Weighted clusters for the spin-1/2 Heisenberg model on a modulated triangular lattice, J = (0.6, 1, 0.8)

Spins 1/2 sit on an infinite triangular lattice with a periodic pattern of couplings. Its 2D cell has two sites (A1, A2), and A2(−1,0) is A2 shifted by (−1,0) cells. Each cell's six bonds form three symmetry classes:
class 1, J₁ = 0.6: A1–A2, A1–A2(−1,0) (making chains)
class 2, J₂ = 1: A1–A1(1,0), A2–A2(1,0) (making chains)
class 3, J₃ = 0.8: A1–A2(0,1), A1–A2(−1,1) (making chains)
H = Σ J Sᵢ·Sⱼ counts each bond once, with ħ = 1. Bound the ground-state energy per site, e.

Bounds are rounded outwards (lower ones down, upper ones up). Unless stated otherwise, gaps and percentages come from the printed numbers.

Let c₁, c₂, c₃ be the means of ⟨S·S⟩ over each class. Then e = 0.6 c₁ + c₂ + 0.8 c₃. Adding angular momenta shows 2c₂ ≥ −1 on a two-arm star (A1, A1(1,0), A1(−1,0)), c₂ + 2c₃ ≥ −3/4 on a triangle (A1, A1(1,0), A2(0,1)) and 2c₁ + c₂ ≥ −3/4 on a triangle (A1, A2, A1(1,0)). Multiplying by 0.15, 0.4 and 0.3 and summing gives e ≥ −0.6750.

Any state bounds e from above. These repeat a unit along the given cell vectors, perhaps with commuting or disjoint gates on top, so that interval arithmetic can evaluate them on the infinite lattice.
optimized unit | repeated by | e ≤
ten unentangled spins | (5,0) (0,1) | −0.3104
ten spins with 30 commuting gates exp(−iθSᶻSᶻ), one a bond, in local axes | (5,0) (0,1) | −0.4325
one 16-site cluster | (3,1) (2,−2) | −0.4484
one 14-site cluster joined by two 4-site and two 3-site gates | (3,2) (2,−1) | −0.4598

For Anderson's cluster bound, spread one cell's total couplings, 1.2 for c₁, 2 for c₂ and 1.6 for c₃, over the matching terms in a cluster, to make an operator W. Averaged over its symmetry copies, ⟨W⟩ = 2e in the ground state, so e ≥ λ/2 for its lowest eigenvalue λ. The weights can be tuned, and other terms added with weights that cancel over equivalent places, since neither changes that average. These are six of 48 clusters tried with tuned weights, each the best trade-off of bound and simplicity in its size range, except V, picked as a weaker contrast:
I, A1 with two of its six neighbours and three further sites: A1, A2, A2(−1,0), A1(0,−1), A2(1,0), A2(−2,0)
II, A1 with its six neighbours and one further site: A1, A2(0,1), A2(−1,1), A1(0,1), A1(1,0), A1(−1,0), A2, A2(−1,0)
III, A1 with its six neighbours and four further sites: A1, A2, A2(−1,0), A1(1,0), A1(−1,0), A2(0,1), A2(−1,1), A2(1,0), A2(−2,0), A2(1,1), A2(−2,1)
IV, A1 with its six neighbours and six further sites: A1, A2, A2(−1,0), A1(1,0), A1(−1,0), A2(0,1), A2(−1,1), A2(1,0), A2(−2,0), A2(1,1), A2(−2,1), A1(2,0), A1(−2,0)
V, a triangle with seven of its nine neighbours and three further sites: A1, A1(1,0), A2(0,1), A2, A1(0,1), A1(1,1), A2(0,2), A2(1,1), A2(−1,1), A2(1,0), A2(−1,0), A1(0,−1), A1(1,−1)
VI, A1 with its six neighbours and seven further sites: A1, A2, A2(−1,0), A1(0,−1), A1(1,0), A1(−1,0), A2(0,1), A2(−1,1), A2(1,0), A2(−2,0), A2(1,1), A2(−2,1), A1(2,0), A1(−2,0)

The table has certified lower bounds on e, with the number of free weights in brackets. The gap is from a row's best bound to the best trial state's energy, relative to that energy's magnitude, 0.4598.
cluster | sites | bonds by class | equal weights | tuned weights | added pair terms | added four-site terms | gap | seconds
I | 6 | 2+3+2 | −0.7884 | −0.6060 (1) | none free | none free | 32% | <0.1
II | 8 | 6+4+4 | −0.6762 | −0.5452 (5) | −0.5412 (7) | −0.5382 (25) | 17% | 0.3
III | 11 | 6+8+6 | −0.5857 | −0.5386 (8) | −0.5321 (17) | −0.5238 (143) | 14% | 14
IV | 13 | 8+10+8 | −0.5866 | −0.5138 (11) | −0.5103 (26) | not run | 11% | 2
V | 13 | 8+7+10 | −0.6419 | −0.5432 (11) | −0.5384 (27) | not run | 17% | 5
VI | 14 | 8+10+10 | −0.5828 | −0.5123 (12) | −0.5078 (31) | not run | 10% | 8
On VI, tuned weights close 57% of the gap from −0.5828 and added pair terms 3.7%. The 11 sites of III beat the 13 of V by 0.0146.

Number the sites of VI from 1 to 14. Each row's terms share its weight evenly.
for | terms | equal weight | mean in a ground state of that W | tuned weight
c₁ | 1–2, 1–3 | 0.3 | −0.025 | 0.415
c₁ | 2–5, 3–6 | 0.3 | −0.142 | 0.425
c₁ | 5–9, 6–10 | 0.3 | 0.048 | 0.275
c₁ | 9–13, 10–14 | 0.3 | −0.361 | 0.085
c₂ | 1–5, 1–6 | 0.4 | −0.396 | 1.095
c₂ | 2–3 | 0.2 | −0.087 | 0.101
c₂ | 2–9, 3–10 | 0.4 | −0.542 | 0.115
c₂ | 5–13, 6–14 | 0.4 | −0.329 | 0.488
c₂ | 7–8 | 0.2 | −0.248 | 0.089
c₂ | 7–11, 8–12 | 0.4 | −0.574 | 0.112
c₃ | 1–7, 1–8 | 0.32 | −0.101 | 0.541
c₃ | 2–4, 3–4 | 0.32 | −0.253 | 0.082
c₃ | 5–7, 6–8 | 0.32 | −0.059 | 0.521
c₃ | 5–11, 6–12 | 0.32 | −0.047 | 0.331
c₃ | 11–13, 12–14 | 0.32 | −0.223 | 0.125
Equal weights let c₂ be −0.574 on 7–11 but −0.087 on the equivalent 2–3. Tuning gives these two terms the weights 0.056 and 0.10, and both means become −0.375 in a mixture of the tuned W's lowest states. For total Sᶻ = 0, 1, 2, 3, 4, W's lowest levels are −1.0246, −1.0246, −1.0245, −1.0015, −0.8824, and no other sector goes below the least of them. With these rounded weights, interval Cholesky factorization proves W ≥ −1.0246, so e ≥ −0.5123.

That optimum still tells apart operators that the lattice makes equivalent. Added terms equalize the sets (a), (b) and (c) in turn, each the best of up to four tried, using five of the 19 further free weights.
set | added terms | mean just before its turn | weight
(a) | S·S on 1–4 | 0.103 | −0.082
(a) | S·S on 2–7, 3–8 | 0.141 | 0.029
(a) | S·S on 9–11, 10–12 | 0.179 | 0.053
(b) | S·S on 2–12, 3–11 | 0.007 | −0.028
(b) | S·S on 4–13, 4–14 | 0.090 | 0.05
(b) | S·S on 7–10, 8–9 | 0.006 | −0.022
(c) | S·S on 2–14, 3–13 | −0.181 | −0.044
(c) | S·S on 5–10, 6–9 | −0.112 | 0.044
The 15 earlier weights are now 0.44, 0.387, 0.271, 0.102, 1.175, 0.056, 0.064, 0.519, 0.088, 0.098, 0.589, 0.014, 0.551, 0.332, 0.114. With this rounding, W ≥ −1.0184, so e ≥ −0.5092, a gain of 0.0031. With unrounded weights, the three steps bring 28%, 47% and 25% of the gain. The table's −0.5078 comes from a separate certificate, with all 31 free weights tuned to seven decimals.

The best lower bound is the table's entry for VI with added pair terms, whose certificate isn't printed. So −0.5078 ≤ e ≤ −0.4598, which is 0.1494 to 0.1974 below the unentangled state's −0.3104. Diagonalizing 20 sites with periods (5,0) (0,2) gives an uncertified −0.4945.
uncertified mean | optimum of cluster VI | best trial state | difference × coefficient in e
c₁ | −0.0791 | −0.0286 | 0.0303
c₂ | −0.3781 | −0.3686 | 0.0095
c₃ | −0.1028 | −0.0927 | 0.0081
The last column adds up to 0.0479, which differs from cluster VI's gap of 0.0480 owing to rounding.

Retuning cluster IV, without added terms, at other values of J₁ gives these bounds, beside its uncertified means:
J₁ | e ≥ | c₁ | c₂ | c₃
0 | −0.4891 | −0.0002 | −0.43 | −0.07
0.2 | −0.4922 | −0.02 | −0.43 | −0.08
0.4 | −0.4997 | −0.05 | −0.41 | −0.09
0.8 | −0.5377 | −0.15 | −0.30 | −0.15
1 | −0.5736 | −0.21 | −0.21 | −0.19
1.4 | −0.6732 | −0.30 | −0.05 | −0.26
Used as a trial state at another J₁, the original ground state has energy e + (c₁)(J₁ − 0.6), which can't be below that row's bound. Since e ≤ −0.4598, J₁ = 1.4 gives c₁ ≥ (−0.6732 + 0.4598)/0.8 ≥ −0.267 and J₁ = 0 gives c₁ ≤ (−0.4891 + 0.4598)/(−0.6) ≤ 0.049.